Blume–Emery–Griffiths model on the lattice of corner-sharing octahedra, with J₁, K₁, h and D

The infinite lattice of corner-sharing octahedra consists of the integer points (x, y, z) with exactly one odd coordinate, with metric R² = x² + y² + z². Each site has a spin S = 0 or ±1, and H = Σ J SᵢSⱼ + Σ K Sᵢ²Sⱼ² + Σ D Sᵢ² − Σ h Sᵢ, counting each pair once, with couplings labelled by symmetry class.

class | R² | example | pairs per site
1 | 2 | (1,0,0) to (0,1,0) | 4

Bound the ground-state energy per site, E₀, for (J₁, K₁, h, D) = (4, 2, 1, 10), (3, 2, 21, −2), (4, 2, 9, 2) and (3, −1, 3, 1).

With spatial averages M = ⟨S⟩, Q = ⟨S²⟩, C = ⟨SᵢSⱼ⟩ and X = ⟨Sᵢ²Sⱼ²⟩, the energy per site is E = 4J₁C₁ + 4K₁X₁ − hM + DQ. An inequality that holds in every state of a small cluster can be averaged over all the cluster's symmetry images. That makes it a linear constraint on these moments in any configuration, periodic or not. Below, a, b, c, … are the values on a cluster's sites, in order, and brackets give the classes of their pairs. Each step adds a constraint that the last optimum violates, and minimizes E again. The steps were picked from a wider search, with the final certificate known.

For (4, 2, 1, 10), E = −M + 10Q + 16C₁ + 8X₁. Term by term, E ≥ −17 at the moments (M, Q, C₁, X₁) = (1, 0, −1, 0).
On the site a (1,0,0), the integer N = a has ⟨N⟩ = M and ⟨N²⟩ = Q, so N(N−1) ≥ 0 gives L₁ = −M + Q ≥ 0. It was −1 at the last optimum; now linear programming gives E ≥ −16 at (0, 0, −1, 0).
On (1,0,0), (0,1,0) [in class 1], (a+b)(a+b+1) ≥ 0 gives L₂ = M + Q + C₁ ≥ 0. It was −1; now E ≥ −23/2 at (1/2, 1/2, −1, 0).
On the sites of L₂, (a+b)(a+b−1) ≥ 0 gives L₃ = −M + Q + C₁ ≥ 0. It was −1; now E ≥ −6 at (0, 1, −1, 0).
On the sites of L₂, ab + a²b² ≥ 0 in all 3² states, so L₄ = C₁ + X₁ ≥ 0. It was −1; now E ≥ 0 at (0, 0, 0, 0).
The certificate is E = (9/2)L₂ + (11/2)L₃ + 6L₄ + 2X₁, in which no term is negative. From above, a search of periodic cells suggests S = 0 everywhere. Per cell SᵢSⱼ sums to 0 over 12 pairs, which matches the optimum, so E₀ = 0.
Relative to the ordering energy (a uniformly random configuration’s energy minus this one’s), 92/9, the gap went 166%, 157%, 113%, 59%, 0, and dropping one constraint reopens it to 68% (L₂), 34% (L₃) or 59% (L₄). For general couplings the multipliers are (D − h)/2 on L₂, (h + D)/2 on L₃, 4J₁ − D on L₄ and 4K₁ + D − 4J₁ on X₁. Varying h alone, the proof holds for −10 ≤ h ≤ 10. Above 10 the structure is beaten by S = +1 where x ≡ 1 mod 2; otherwise S = 0 (3-site cell), with moments (1/3, 1/3, 0, 0).

For (3, 2, 21, −2), E = −21M − 2Q + 12C₁ + 8X₁. With L₁ to L₄, E ≥ −23 at (1, 1, 0, 0).
On the sites of L₂, (a+b−1)(a+b−2) ≥ 0 gives L₅ = 1 − 3M + Q + C₁ ≥ 0. It was −1; now E ≥ −16 at (2/3, 1, 0, 0).
On the sites of L₂, −a² − b² + a²b² ≥ −1 in all 3² states, so L₆ = 1 − 2Q + X₁ ≥ 0. It was −1; now E ≥ −23/2 at (1/2, 1/2, 0, 0).
On the equilateral triangle a (1,0,0), b (0,1,0), c (0,0,1) [all pairs in class 1], (a+b+c−1)(a+b+c−2) ≥ 0 gives L₇ = 2 − 9M + 3Q + 6C₁ ≥ 0. It was −1; now E ≥ −19/2 at (1/2, 1/2, 1/6, 0).
On the sites of L₂, −ab + a²b² ≥ 0 in all 3² states, so L₈ = −C₁ + X₁ ≥ 0. It was −1/6; now E ≥ −55/6 at (7/18, 1/2, 0, 0).
On the sites of L₇, −a² − b² − c² + a²b² + a²c² + b²c² ≥ −1 in all 3³ states, so L₉ = 1 − 3Q + 3X₁ ≥ 0. It was −1/2; now E ≥ −26/3 at (2/3, 2/3, 1/3, 1/3).
The certificate is E + 26/3 = 3L₆ + (7/3)L₇ + 2L₈ + L₉. Take S = 0 where z ≡ 1 mod 2; otherwise S = +1 (3-site cell). Per cell SᵢSⱼ sums to 4 over 12 pairs, which matches the optimum, so E₀ = −26/3.
Relative to the ordering energy, 20/9 + 26/3 = 98/9, the gap went 132%, 67%, 26%, 7.7%, 4.6%, 0, and dropping one constraint reopens it to 3.1% (L₆), 23% (L₇) or 4.6% (L₉). Dropping just L₈ costs nothing. For general couplings the multipliers are h − 4J₁ − 4K₁ − D on L₆, h/9 on L₇, (2h − 12J₁)/3 on L₈ and (24J₁ + 24K₁ − 5h + 3D)/9 on L₉. Varying h alone, the proof holds for 18 ≤ h ≤ 114/5. Below 18 the structure is beaten by S = +1 where x ≡ 1 mod 2; otherwise S = 0 (3-site cell), with moments (1/3, 1/3, 0, 0).

For (4, 2, 9, 2), E = −9M + 2Q + 16C₁ + 8X₁. With L₁ to L₉, E ≥ −85/18 at (−1/18, 17/18, −8/9, 8/9).
On the sites of L₇, (a+b+c)(a+b+c−1) ≥ 0 gives L₁₀ = −M + Q + 2C₁ ≥ 0. It was −7/9; now E ≥ −7/3 at (1/3, 1/3, 0, 0).
The certificate is E + 7/3 = L₁ + (7/3)L₉ + 8L₁₀ + X₁. Take S = +1 where x ≡ 1 mod 2; otherwise S = 0 (3-site cell). Per cell SᵢSⱼ sums to 0 over 12 pairs, which matches the optimum, so E₀ = −7/3.
Relative to the ordering energy, 44/9 + 7/3 = 65/9, the gap went 33%, 0, and dropping one constraint reopens it to 6.2% (L₉) or 33% (L₁₀). Dropping just L₁ costs nothing. As C₁ = −(1/2)L₁ + (1/2)L₁₀, any configuration within ε of E₀ has −(1/2)ε ≤ C₁ ≤ (1/16)ε.

For (3, −1, 3, 1), E = −3M + Q + 12C₁ − 4X₁. With L₁ to L₁₀, E ≥ −10 at (−1/3, 1, −2/3, 1).
On the sites of L₇, (a+b+c)(a+b+c+1) ≥ 0 gives L₁₁ = M + Q + 2C₁ ≥ 0. It was −2/3; now E ≥ −9 at (0, 1, −1/2, 1).
On the sites of L₇, 2a² + 2b² + 2c² + 3ab + 3ac + 3bc − a²b² − a²c² − b²c² ≥ 0 in all 3³ states, so L₁₂ = 2Q + 3C₁ − X₁ ≥ 0. It was −1/2; now E ≥ −8 at (1/3, 1, −1/3, 1).
The certificate is E + 8 = 3L₁₀ + 2L₁₂ + 6(1 − Q) + 2(1 − X₁). Take S = −1 where z ≡ 1 mod 2; otherwise S = +1 (3-site cell). Per cell SᵢSⱼ sums to −4 over 12 pairs, which matches the optimum, so E₀ = −8.
Relative to the ordering energy, −10/9 + 8 = 62/9, the gap went 29%, 15%, 0, and dropping one constraint reopens it to 15% (L₁₂). Dropping just L₁₀ costs nothing. For general couplings the multipliers are h on L₁₀, (4J₁ − 2h)/3 on L₁₂, (8J₁ − h − 3D)/3 on (1 − Q) and (2h − 4J₁ − 12K₁)/3 on (1 − X₁). Varying h alone, the proof holds for 0 ≤ h ≤ 6.

The searches whose results were kept took 0.3 s.